Ising model on the honeycomb bilayer, with J₁, J₁′, J₂ and J₃

The infinite honeycomb bilayer consists of the integer points (x, y, z) with z = 0 or 1 and x − y not divisible by 3, with metric R² = x² + xy + y² + z². Each site has a spin σ = ±1, and H = Σ J σᵢσⱼ, counting each pair once, with couplings labelled by symmetry class.

class | R² | example | pairs per site
1 | 1 | (1,0,0) to (0,1,0), Δz = 0 | 3/2
1′ | 1 | (1,0,0) to (1,0,1), Δz = ±1 | 1/2
2 | 2 | (0,1,0) to (1,0,1) | 3/2
3 | 3 | (2,0,0) to (0,1,0) | 3

Bound the ground-state energy per site, E₀, for (J₁, J₁′, J₂, J₃) = (−10, −10, 3, 6), (−3, 2, 1, 2), (−4, 4, −3, 1) and (4, −3, −1, 2).

With spatial averages C = ⟨σᵢσⱼ⟩, the energy per site is E = (3/2)J₁C₁ + (1/2)J₁′C₁′ + (3/2)J₂C₂ + 3J₃C₃. An inequality that holds in every state of a small cluster can be averaged over all the cluster's symmetry images. That makes it a linear constraint on these moments in any configuration, periodic or not. Below, a, b, c, … are the values on a cluster's sites, in order, and brackets give the classes of their pairs. Each step adds a constraint that the last optimum violates, and minimizes E again. The steps were picked from a wider search, with the final certificate known.

For (−10, −10, 3, 6), E = −15C₁ − 5C₁′ + (9/2)C₂ + 18C₃. Term by term, E ≥ −85/2 at the moments (C₁, C₁′, C₂, C₃) = (1, 1, −1, −1).
On the triangle a (1,0,0), b (2,0,0), c (0,1,0) [ab, ac in class 1; bc in 3], ⟨(b+c−a)²⟩ = 3 − 4C₁ + 2C₃ ≥ 1, as the sum is odd, so L₁ = 1 − 2C₁ + C₃ ≥ 0. It was −2 at the last optimum; now linear programming gives E ≥ −55/2 at (0, 1, −1, −1).
On the equilateral triangle a (1,−1,0), b (2,0,0), c (0,1,0) [all pairs in class 3], (a+b+c)² ≥ 1 gives L₂ = 1 + 3C₃ ≥ 0. It was −2; now E ≥ −41/2 at (1/3, 1, −1, −1/3).
On (1,0,0), (0,1,0), (1,0,1) [ab in 1; ac in 1′; bc in 2], (b+c−a)² ≥ 1 gives L₃ = 1 − C₁ − C₁′ + C₂ ≥ 0. It was −4/3; now E ≥ −29/2 at (1/3, 1, 1/3, −1/3).
The certificate is E + 29/2 = (21/4)L₁ + (17/4)L₂ + (9/2)L₃ + (1/2)(1 − C₁′), in which no term is negative. From above, a search of periodic cells suggests σ = −1 only where x − y ≡ 1, 2 mod 6 (8-site cell). Per cell 4 of 12, 0 of 4, 4 of 12 and 16 of 24 pairs are antiparallel, which matches the optimum, so E₀ = −29/2.
Relative to the ordering energy (a uniformly random configuration’s energy minus this one’s), 29/2, the gap went 193%, 90%, 41%, 0, and dropping one constraint reopens it to 48% (L₁), 59% (L₂) or 41% (L₃). For general couplings the multipliers are (−3J₁ − 3J₂)/4 on L₁, (J₁ + J₂ + 4J₃)/4 on L₂, 3J₂/2 on L₃ and (−J₁′ − 3J₂)/2 on (1 − C₁′). Varying J₁′ alone, the proof holds for J₁′ ≤ −9.

For (−3, 2, 1, 2), E = −(9/2)C₁ + C₁′ + (3/2)C₂ + 6C₃. With L₁ to L₃, E ≥ −6 at (1/3, −1, −1, −1/3).
On (2,0,0), (0,1,0), (1,0,1) [ac, bc in 2; ab in 3], (a+b+c)² ≥ 1 gives L₄ = 1 + 2C₂ + C₃ ≥ 0. It was −4/3; now E ≥ −5 at (1/3, −1, −1/3, −1/3).
The certificate is E + 5 = (9/4)L₁ + L₂ + (3/4)L₄ + (1 + C₁′). Take σ = −1 only where x − y + 2z ≡ 0, 1, 2 mod 6 (8-site cell). Per cell 4 of 12, 4 of 4, 8 of 12 and 16 of 24 pairs are antiparallel, which matches the optimum, so E₀ = −5.
Relative to the ordering energy, 5, the gap went 20%, 0, and dropping one constraint reopens it to 60% (L₁), 40% (L₂) or 20% (L₄). The simpler choice of σ = −1 only where z ≡ 1 mod 2 (4-site cell) has moments (1, −1, −1, 1), so the certificate's nonzero term is L₂ = 4, and it lies 4 above the lower bound.

For (−4, 4, −3, 1), E = −6C₁ + 2C₁′ − (9/2)C₂ + 3C₃. With L₁ to L₄, E ≥ −19/2 at (1, −1, 1, 1).
On the sites of L₃, (a−b+c)² ≥ 1 gives L₅ = 1 − C₁ + C₁′ − C₂ ≥ 0. It was −2; now E ≥ −41/6 at (1/3, 1/3, 1, −1/3).
On the sites of L₄, (a+b−c)² ≥ 1 gives L₆ = 1 − 2C₂ + C₃ ≥ 0. It was −4/3; now E ≥ −11/2 at (1, 1, 1, 1).
The certificate is E + 11/2 = 2L₁ + 2L₅ + L₆ + (1/2)(1 − C₂). Take σ = +1 everywhere. Per cell 0 of 6, 0 of 2, 0 of 6 and 0 of 12 pairs are antiparallel, which matches the optimum, so E₀ = −11/2.
Relative to the ordering energy, 11/2, the gap went 73%, 24%, 0, and dropping one constraint reopens it to 42% (L₁), 73% (L₅) or 24% (L₆). As C₃ = 1 + L₆ − 2(1 − C₂), and C₃ ≤ 1 always, any configuration within ε of E₀ has 1 − 4ε ≤ C₃ ≤ 1.

For (4, −3, −1, 2), E = 6C₁ − (3/2)C₁′ − (3/2)C₂ + 6C₃. With L₁ to L₆, E ≥ −10 at (−1, 1, 1/3, −1/3).
On the sites of L₁, (a+b+c)² ≥ 1 gives L₇ = 1 + 2C₁ + C₃ ≥ 0. It was −4/3; now E ≥ −6 at (−1/3, 1, 1/3, −1/3).
On the sites of L₃, (a+b−c)² ≥ 1 gives L₈ = 1 + C₁ − C₁′ − C₂ ≥ 0. It was −2/3; now E ≥ −5 at (−1/3, 1, −1/3, −1/3).
The certificate is E + 5 = (5/4)L₂ + (9/4)L₇ + (3/2)L₈. Take σ = −1 only where x + y ≡ 0 mod 2 (8-site cell). Per cell 8 of 12, 0 of 4, 8 of 12 and 16 of 24 pairs are antiparallel, which matches the optimum, so E₀ = −5.
Relative to the ordering energy, 5, the gap went 100%, 20%, 0, and dropping one constraint reopens it to 50% (L₂), 60% (L₇) or 20% (L₈). For general couplings the multipliers are (4J₃ − J₁ − J₂)/4 on L₂, (3J₂ − J₁′)/4 on L₄, (3J₁ + J₁′)/4 on L₇ and −J₁′/2 on L₈. Varying J₂ alone, the proof holds for −1 ≤ J₂ ≤ 4. Above 4 the structure is beaten by σ = −1 only where x − y ≡ 2 mod 3 (4-site cell), with moments (−1, 1, −1, 1).

The searches whose results were kept took 0.6 s.